How low can the lattice energy of rigid-ion CaFI be, over all crystal structures?

Ions are modelled as classical hard spheres with central point charges: Ca²⁺ of radius 1 Å, F⁻ of radius 1.35 Å and I⁻ of radius 2.2 Å. Two ions that don't overlap have the energy Z_i Z_j/r, with r in Å, so the unit is e²/(4πε₀ Å), about 14.4 eV. The radii only define a model, which needn't reproduce a real compound. Bound E₀, the infimum of the Ewald energy per formula unit over all periodic arrangements with the composition CaFI, at any density and with any cell.

Bounds are rounded outwards (lower ones down, upper ones up), and the separate crystals' energies up. Gaps come from the printed bounds, as does the final percentage saved, which is rounded up.

Onsager spreads each charge over its ion's surface. By Newton's theorem no pair energy changes, and the total with the self-energies Z²/(2R) is a nonnegative field energy. So E₀ ≥ −(4/1 + 1/1.35 + 1/2.2)/2 ≈ −(4 + 0.7407 + 0.4545)/2 ≥ −2.598. Shells of like sign may overlap, since that only lowers their repulsion. So the cations' shells can grow by δ if the anions' shrink by δ. The best δ solves 4/(1 + δ)² = 1/(1.35 − δ)² + 1/(2.2 − δ)², and δ = 0.51 gives E₀ ≥ −(4/1.51 + 1/0.84 + 1/1.69)/2 ≈ −(2.649 + 1.1905 + 0.5917)/2 ≥ −2.216.

The contact distances are Ca–Ca 2, Ca–F 2.35, Ca–I 3.2, F–F 2.7, F–I 3.55, I–I 4.4, and the radius ratios are 0.74 and 0.45. Each structure type (or its antitype) below has its free parameters tuned within a range and is shrunk until ions touch. Only the nearest shells are listed.
type | F around Ca | I around Ca | touching, to 0.5% | volume (Å³) | E, at most
PbFCl (c/a = 1.97) | 4 at 2.50, 8 at 5.06 | 4 at 3.50, 1 at 3.97 | F–I, I–I | 84.2 | −1.700
half-Heusler | 4 at 3.20, 12 at 6.13 | 4 at 3.20, 12 at 6.13 | Ca–I | 101 | −1.574
The first is P4/nmm (origin choice 1) with a = 4.401 and c/a = 1.974, Ca at (0, 1/2, 0.136), F at (0, 0, 0), I at (0, 1/2, 0.679). Separate crystals, (1/2) CaF₂ (fluorite type, −2.144 each) + (1/2) CaI₂ (rutile type, −1.492 each), give −1.818, which is lower.
The PbFCl type lies 0.516 above the better smearing bound. No shells overlap in it, so all of that is field energy.

More generally, replace each pair energy by a smooth h_ij(r) that is no larger beyond contact. If the matrix of Fourier transforms ĥ_ij(k) is positive semidefinite, the sum of h over all pairs and self-pairs is a sum of squares over k, so E₀ ≥ −[h_CaCa(0) + h_FF(0) + h_II(0)]/2. A semidefinite program takes h_ij as a Gaussian-smoothed pair energy plus a polynomial in r² times a Gaussian, and interval arithmetic verifies it. Its dual is the relaxed optimum, a set of neighbour shells (uncertified, and counted only above 0.02 neighbours) that no crystal need have. Gaps are relative to the best lattice energy found.
method | F touching Ca | I touching Ca | h_CaCa(0), h_FF(0), h_II(0) | lower bound | gap | seconds (per Gaussian width)
ionic radii | – | – | 4.000, 0.741, 0.455 | −2.598 | 43% | –
shifted radii | – | – | 2.649, 1.190, 0.592 | −2.216 | 22% | –
degree 3 | 6.12 | 4.22 | 2.225, 1.206, 0.587 | −2.009 | 11% | 0.4
degree 7 | 5.09 | 3.42 | 2.07300, 1.21391, 0.59513 | −1.942 | 6.8% | 0.6
degree 15 | 4.98 | 3.29 | 2.078, 1.200, 0.589 | −1.934 | 6.4% | 1.3
degree 23 | 4.98 | 3.29 | 2.077, 1.201, 0.589 | −1.934 | 6.4% | 2.5
So −1.934 ≤ E₀ ≤ −1.818.

nearest shells | relaxed optimum | PbFCl type
Ca around Ca | 12.6 at 4.11, 16.9 at 6.53 | 4 at 3.91, 4 at 4.40
F around Ca | 4.98 at 2.35, 9.06 at 4.13 | 4 at 2.50, 8 at 5.06
I around Ca | 3.29 at 3.20, 3.75 at 5.05 | 4 at 3.50, 1 at 3.97
F around F | 8.24 at 2.70, 13 at 4.26 | 4 at 3.11, 4 at 4.40
I around F | 5.9 at 3.55, 4.54 at 5.19 | 4 at 3.55, 8 at 5.66
I around I | 10.7 at 6.12, 3.94 at 8.39 | 8 at 4.40, 4 at 6.22
Without the hard cores between like charges, the bound falls to −1.995, and the optimum has F–F pairs at 2.24 and F–I pairs at 3.30.

So forming CaFI from the separate crystals above can save at most 6.4% of their lattice energy.